A particle in a wavy disc with the harmonic 2

A hard wall follows (0.8ρ cos t, ρ sin t), with ρ = 1 + 0.1 cos 2t. Bound the lowest eigenvalue λ of the continuum −∇² inside.

Bounds, including those on the sums u and v, are rounded outwards (lower ones down, upper ones up). Percentages come from the printed bounds.

The area is 0.804π, so Faber–Krahn gives λ ≥ 7.193. In polar coordinates, these two sums solve −∇²ψ = k²ψ exactly, for k = 2.67 and 2.69:

u = J₀(2.67r) − 0.04 J₂(2.67r) cos 2θ − 0.14 J₄(2.67r) cos 4θ + 0.42 J₆(2.67r) cos 6θ
v = J₀(2.69r) − 0.04 J₂(2.69r) cos 2θ − 0.14 J₄(2.69r) cos 4θ + 0.41 J₆(2.69r) cos 6θ

Along the part of the wall that symmetry doesn't repeat, with each term rounded to four decimals and left out if that gives zero:

t | r, θ | u on the wall | v on the wall
0° | 0.880, 0.0° | 0.0290 − 0.0169 − 0.0084 + 0.0013 = 0.0050 | 0.0197 − 0.0170 − 0.0086 + 0.0013 = −0.0046
7.5° | 0.881, 9.3° | 0.0269 − 0.0160 − 0.0067 + 0.0007 = 0.0049 | 0.0176 − 0.0162 − 0.0069 + 0.0007 = −0.0048
15° | 0.886, 18.5° | 0.0212 − 0.0136 − 0.0023 − 0.0005 = 0.0048 | 0.0119 − 0.0137 − 0.0024 − 0.0005 = −0.0047
22.5° | 0.891, 27.4° | 0.0133 − 0.0099 + 0.0029 − 0.0013 = 0.0050 | 0.0040 − 0.0099 + 0.0030 − 0.0013 = −0.0042
30° | 0.897, 35.8° | 0.0049 − 0.0054 + 0.0072 − 0.0011 = 0.0056 | −0.0044 − 0.0055 + 0.0074 − 0.0012 = −0.0037
37.5° | 0.902, 43.8° | −0.0021 − 0.0007 + 0.0091 − 0.0002 = 0.0061 | −0.0114 − 0.0007 + 0.0093 − 0.0002 = −0.0030
45° | 0.906, 51.3° | −0.0067 + 0.0038 + 0.0083 + 0.0009 = 0.0063 | −0.0160 + 0.0038 + 0.0086 + 0.0009 = −0.0027
52.5° | 0.907, 58.5° | −0.0085 + 0.0079 + 0.0055 + 0.0015 = 0.0064 | −0.0178 + 0.0079 + 0.0056 + 0.0015 = −0.0028
60° | 0.906, 65.2° | −0.0077 + 0.0113 + 0.0015 + 0.0013 = 0.0064 | −0.0170 + 0.0113 + 0.0015 + 0.0013 = −0.0029
67.5° | 0.904, 71.7° | −0.0052 + 0.0139 − 0.0026 + 0.0005 = 0.0066 | −0.0145 + 0.0140 − 0.0027 + 0.0005 = −0.0027
75° | 0.902, 77.9° | −0.0023 + 0.0158 − 0.0061 − 0.0004 = 0.0070 | −0.0116 + 0.0159 − 0.0062 − 0.0004 = −0.0023
82.5° | 0.901, 84.0° | 0.0001 + 0.0169 − 0.0083 − 0.0012 = 0.0075 | −0.0092 + 0.0170 − 0.0085 − 0.0012 = −0.0019
90° | 0.900, 90.0° | 0.0009 + 0.0173 − 0.0090 − 0.0014 = 0.0078 | −0.0084 + 0.0174 − 0.0093 − 0.0014 = −0.0017

A fine grid with a bound on the second derivative proves u ≥ 0.0048 and v ≤ −0.0017 on the whole wall. As v(0) = 1, a nodal domain of v lies inside, so λ ≤ 2.69² = 7.2361. If u were negative somewhere inside, that nodal domain would have the level 2.67², and so by Faber–Krahn an area of at least 0.8112π. The area 0.804π is too small. So u is positive, and by Barta λ ≥ 2.67² = 7.1289, which falls short of the first bound. Linear programs for the coefficients, which must leave a margin for the gaps in the grid, give:

highest order | lower | upper | gap/upper | time
0 | 7.03 | 7.47 | 5.9% | 0.1 s
2 | 7.09 | 7.31 | 3.0% | 0.2 s
4 | 7.179 | 7.215 | 0.50% | 0.2 s
8 | 7.1958 | 7.1980 | 0.031% | 0.3 s